Blume–Emery–Griffiths model on the stacked kagome lattice, with J₁, J₁′, K₁, h and D

The infinite stacked kagome lattice consists of the integer points (x, y, z) with x and y not both even, with metric R² = x² + xy + y² + z². Each site has a spin S = 0 or ±1, and H = Σ J SᵢSⱼ + Σ K Sᵢ²Sⱼ² + Σ D Sᵢ² − Σ h Sᵢ, counting each pair once, with couplings labelled by symmetry class.

class | R² | example | pairs per site
1 | 1 | (1,0,0) to (0,1,0), Δz = 0 | 2
1′ | 1 | (1,0,0) to (1,0,1), Δz = ±1 | 1

Bound the ground-state energy per site, E₀, for (J₁, J₁′, K₁, h, D) = (−5, 4, 3, 1, 6), (4, 1, −4, 1, 8) and (6, 2, 2, 10, 1).

With spatial averages M = ⟨S⟩, Q = ⟨S²⟩, C = ⟨SᵢSⱼ⟩ and X = ⟨Sᵢ²Sⱼ²⟩, the energy per site is E = 2J₁C₁ + J₁′C₁′ + 2K₁X₁ − hM + DQ. An inequality that holds in every state of a small cluster can be averaged over all the cluster's symmetry images. That makes it a linear constraint on these moments in any configuration, periodic or not. Below, a, b, c, … are the values on a cluster's sites, in order, and brackets give the classes of their pairs. Each step adds a constraint that the last optimum violates, and minimizes E again. The steps were picked from a wider search, with the final certificate known.

For (−5, 4, 3, 1, 6), E = −M + 6Q − 10C₁ + 4C₁′ + 6X₁. Term by term, E ≥ −15 at the moments (M, Q, C₁, C₁′, X₁) = (1, 0, 1, −1, 0).
On the site a (1,0,0), the integer N = a has ⟨N⟩ = M and ⟨N²⟩ = Q, so N(N−1) ≥ 0 gives L₁ = −M + Q ≥ 0. It was −1 at the last optimum; now linear programming gives E ≥ −14 at (0, 0, 1, −1, 0).
On (1,0,0), (0,1,0) [in class 1], (a−b)(a−b−1) ≥ 0 gives L₂ = Q − C₁ ≥ 0. It was −1; now E ≥ −9 at (1, 1, 1, −1, 0).
On (1,0,0), (1,0,1) [in class 1′], (a+b)(a+b−1) ≥ 0 gives L₃ = −M + Q + C₁′ ≥ 0. It was −1; now E ≥ −8 at (0, 1, 1, −1, 0).
On the sites of L₂, −ab + a²b² ≥ 0 in all 3² states, so L₄ = −C₁ + X₁ ≥ 0. It was −1; now E ≥ −3 at (−1, 0, 0, −1, 0).
On the sites of L₃, (a+b)(a+b+1) ≥ 0 gives L₅ = M + Q + C₁′ ≥ 0. It was −2; now E ≥ −2 at (0, 1, 1, −1, 1).
The certificate is E + 2 = 2L₂ + (5/2)L₃ + 6L₄ + (3/2)L₅ + 2(1 − C₁), in which no term is negative. From above, a search of periodic cells suggests S = −1 where z ≡ 0 mod 2; otherwise S = +1 (6-site cell). Per cell SᵢSⱼ sums to 12 over 12 and −6 over 6 pairs, which matches the optimum, so E₀ = −2.
Relative to the ordering energy (a uniformly random configuration’s energy minus this one’s), 20/3 + 2 = 26/3, the gap went 150%, 138%, 81%, 69%, 12%, 0, and dropping one constraint reopens it to 23% (L₂), 17% (L₃), 69% (L₄) or 12% (L₅). For general couplings the multipliers are D − J₁′ on L₂, (J₁′ + h)/2 on L₃, 2K₁ on L₄, (J₁′ − h)/2 on L₅ and J₁′ − 2J₁ − 2K₁ − D on (1 − C₁). Varying K₁ alone, the proof holds for 0 ≤ K₁ ≤ 4. Above 4 the structure is beaten by S = 0 everywhere, with moments (0, 0, 0, 0, 0).

For (4, 1, −4, 1, 8), E = −M + 8Q + 8C₁ + C₁′ − 8X₁. With L₁ to L₅, E ≥ −16 at (0, 0, −1, 0, 1).
On the sites of L₂, (a+b)(a+b+1) ≥ 0 gives L₆ = M + Q + C₁ ≥ 0. It was −1; now E ≥ −25/2 at (1/2, 1/2, −1, 0, 1).
On the sites of L₂, (a+b)(a+b−1) ≥ 0 gives L₇ = −M + Q + C₁ ≥ 0. It was −1; now E ≥ −9 at (0, 1, −1, −1, 1).
On the equilateral triangle a (1,0,0), b (0,1,0), c (1,1,0) [all pairs in class 1], 2a² + 2b² + 2c² + 3ab + 3ac + 3bc − a²b² − a²c² − b²c² ≥ 0 in all 3³ states, so L₈ = 2Q + 3C₁ − X₁ ≥ 0. It was −2; now E ≥ −5 at (1/5, 1/5, 1/5, 0, 1).
On the sites of L₂, a² + b² − 2a²b² ≥ 0 in all 3² states, so L₉ = Q − X₁ ≥ 0. It was −4/5; now E ≥ −11/3 at (2/3, 1, −1/3, −1/3, 1).
The certificate is E + 11/3 = L₃ + (8/3)L₈ + (5/3)L₉ + (11/3)(1 − X₁). Take S = −1 where y + z ≡ 0 mod 2; otherwise S = +1 (6-site cell). Per cell SᵢSⱼ sums to −4 over 12 and −6 over 6 pairs, and the moments are (0, 1, −1/3, −1, 1), so E₀ = −11/3.
Relative to the ordering energy, 16/9 + 11/3 = 49/9, the gap went 227%, 162%, 98%, 24%, 0, and dropping one constraint reopens it to 12% (L₃), 98% (L₈) or 24% (L₉). The simpler choice of S = −1 where x + y ≡ 0 mod 2; otherwise S = +1 (3-site cell) has moments (1/3, 1, −1/3, 1, 1), so the certificate's nonzero term is L₃ = 5/3, and it lies 5/3 above the lower bound.

For (6, 2, 2, 10, 1), E = −10M + Q + 12C₁ + 2C₁′ + 4X₁. With L₁ to L₉, E ≥ −35/3 at (1/3, 1, −2/3, −2/3, 0).
On the sites of L₂, −a² − b² + a²b² ≥ −1 in all 3² states, so L₁₀ = 1 − 2Q + X₁ ≥ 0. It was −1; now E ≥ −19/3 at (2/3, 1, −1/3, −1/3, 1).
On the sites of L₈, (a+b+c)(a+b+c−1) ≥ 0 gives L₁₁ = −M + Q + 2C₁ ≥ 0. It was −1/3; now E ≥ −5 at (1, 1, 0, 0, 1).
On the sites of L₃, −a − b + ab ≥ −1 in all 3² states, so L₁₂ = 1 − 2M + C₁′ ≥ 0. It was −1; now E ≥ −9/2 at (1/2, 1/2, 0, 0, 0).
On (1,0,0), (0,1,0), (1,1,0), add these lines, whose means follow the arrows:
  −(a + b + c) → −3M
  −(a² + b² + c²) → −3Q
  ab + ac + bc → 3C₁
  a²b² + a²c² + b²c² → 3X₁
Over 3³ states the least sum is −2, so L₁₃ = 2 − 3M − 3Q + 3C₁ + 3X₁ ≥ 0. It was −1; now E ≥ −7/2 at (1/6, 5/6, −1/3, −2/3, 2/3).
The certificate is E + 7/2 = (3/2)L₃ + (1/2)L₈ + 3L₁₁ + (1/2)L₁₂ + (3/2)L₁₃. Take S = 0 at (0,1,0); S = −1 at (1,1,0), (1,0,1); otherwise S = +1, with periods (2,0,0), (0,2,0), (0,0,2) (6-site cell). Per cell SᵢSⱼ sums to −4 over 12 and −4 over 6 pairs, which matches the optimum, so E₀ = −7/2.
Relative to the ordering energy, 22/9 + 7/2 = 107/18, the gap went 137%, 48%, 25%, 17%, 0, and dropping one constraint reopens it to 6.3% (L₃), 11% (L₁₁), 2.8% (L₁₂) or 17% (L₁₃). Dropping just L₈ costs nothing. As C₁ = −1/3 + (1/2)L₈ − (1/2)L₁₁ + (1/6)L₁₃, any configuration within ε of E₀ has −1/3 − (1/6)ε ≤ C₁ ≤ −1/3 + ε.

The searches whose results were kept took 0.3 s.